A donor in a square quantum well in a strong magnetic field

A unit charge sits at the origin, and the electron is kept to 0 < z < 4 by hard walls, with no image forces. In effective atomic units the nonrelativistic electron has H = ½(p + A)² − 10 − 1/r, with A = 10(−y, x, 0), so B = 20, and the lowest Landau level is at 0. In the 3D continuum, enclose E, the second level with L_z = −3.

Bounds, including those on constants and percentages, are rounded outwards (lower ones down, upper ones up), as are the least and greatest depths. Gaps and percentages come from the printed numbers.

Since 1/r ≤ 1/z, one-dimensional hydrogen gives E ≥ −1/8. Binding is measured from the empty well's second level, (1/8)π² ≈ 1.233701.

The Landau level n costs 20n. Let Vₙ(z) be the attraction's element between levels 0 and n. A unit charge at the origin has V₀ = √10·[(15 − 18ζ² + 12ζ⁴ − 8ζ⁶)g + 30ζ − 16ζ³ + 8ζ⁵]/48, with ζ = √10·|z| and g = √π exp(ζ²) erfc ζ. That peaks at (5/16)√(10π) ≤ 1.752, where (Vₙ/V₀)² = 1/16, 9/640 and 5/1024 for n = 1, 2, 3, and falls as 1/|z| − 0.2/|z|³. On n ≥ 1, a computed matrix norm gives 1/r ≤ 0.43n√B, so the attraction and E use at most 0.43/√20 + 1.2338/20 ≤ 0.16 of those levels' cost. Completing the square on them puts E between the second levels of the 1D wells V₀ and
  W = V₀ + Y/0.84,  Y = Σ Vₙχₙ over all n ≥ 1.
Freezing z gives χₙ = Vₙ/(20n), and Schur's test allows the smoothed χₙ = (20n + ½p_z²)⁻¹Vₙ, taken on the whole line. The table's Y is summed from unrounded Vₙ.
z | axial attraction | V₀ | V₁ | V₂ | frozen Y | smoothed Y
0 | ∞ | 1.75 | 0.438 | 0.21 | 0.011 | 0.0095
0.15 | 6.67 | 1.68 | 0.387 | 0.17 | 0.0084 | 0.0076
0.3 | 3.33 | 1.52 | 0.290 | 0.11 | 0.0046 | 0.0045
0.6 | 1.67 | 1.17 | 0.141 | 0.034 | 0.0010 | 0.0011
1.2 | 0.833 | 0.740 | 0.0379 | 0.0042 | 7.2e-5 | 8.2e-5
3 | 0.333 | 0.326 | 0.00342 | 8.3e-5 | 5.8e-7 | 6.0e-7

The nodes of u″ = −q²u, q² = 2(depth + ε), count the levels below ε. Take ε = 0.585 with the frozen W's greatest depth in each step, and ε = 0.662 with V₀'s least. Start from u(0) = 0, and carry q and u′/u unrounded.
z | greatest | q | final u′/u | least | q | final u′/u
0 to 0.32 | 1.77 | 2.17 | 2.61 | 1.49 | 2.07 | 2.65
0.32 to 0.46 | 1.51 | 2.05 | 1.46 | 1.32 | 1.99 | 1.51
0.46 to 0.58 | 1.34 | 1.96 | 0.837 | 1.19 | 1.92 | 0.891
0.58 to 0.68 | 1.2 | 1.89 | 0.438 | 1.09 | 1.87 | 0.492
0.68 to 0.78 | 1.1 | 1.84 | 0.0932 | 1 | 1.82 | 0.148
0.78 to 0.91 | 1.02 | 1.79 | −0.328 | 0.909 | 1.77 | −0.262
0.91 to 1.05 | 0.913 | 1.73 | −0.793 | 0.819 | 1.72 | −0.712
1.05 to 1.2 | 0.822 | 1.68 | −1.39 | 0.739 | 1.67 | −1.28
1.2 to 1.4 | 0.742 | 1.63 | −2.73 | 0.652 | 1.62 | −2.49
1.4 to 2.1 | 0.654 | 1.57 | 2.41 (after a node) | 0.455 | 1.49 | 2.70 (after a node)
2.1 to 2.4 | 0.458 | 1.44 | 0.981 | 0.402 | 1.46 | 1.08
2.4 to 2.7 | 0.404 | 1.41 | 0.267 | 0.359 | 1.43 | 0.319
2.7 to 3 | 0.362 | 1.38 | −0.310 | 0.325 | 1.40 | −0.282
3 to 3.3 | 0.327 | 1.35 | −0.986 | 0.296 | 1.38 | −0.981
3.3 to 4 | 0.298 | 1.33 | −646 | 0.246 | 1.35 | 861 (after a node)
With 1 and 2 nodes, 0.585 ≤ E ≤ 0.662.

With fine steps, and χ₁ to χ_N smoothed and used in the trial f(z)(|0⟩ + Σχₙ|n⟩):
N | lower | upper | gap/binding | seconds
0 | 0.62453 | 0.62498 | 0.074% | 0.09
1 | 0.62451 | 0.62473 | 0.036% | 0.09
3 | 0.62451 | 0.62472 | 0.034% | 0.09
10 | 0.62451 | 0.62472 | 0.034% | 0.1
Relative gaps use the electron's binding energy at the best upper bound, 0.608981. The adiabatic approximation, which keeps V₀ alone, has its level between 0.62494 and 0.62498. So the fine steps account for a gap of at most 0.0066%, and that approximation misses between 0.036% and 0.074% of the binding. The binding energy is overstated 2.2 times by 1/r ≤ 1/z.

The adiabatic state has ⟨V₀⟩ ≈ 0.596, ⟨z⟩ ≈ 2.1 and √⟨z²⟩ ≈ 2.35 (uncertified), and rms distance from the axis √(8/20) ≈ 0.632.

Varying the lower wall's z at fixed width:
lower wall's z | lower | upper
0 | 0.62451 | 0.62472
−0.5 | 0.43117 | 0.43158
−1 | 0.32683 | 0.32725
−1.5 | 0.31051 | 0.31091
−2 | 0.31534 | 0.31573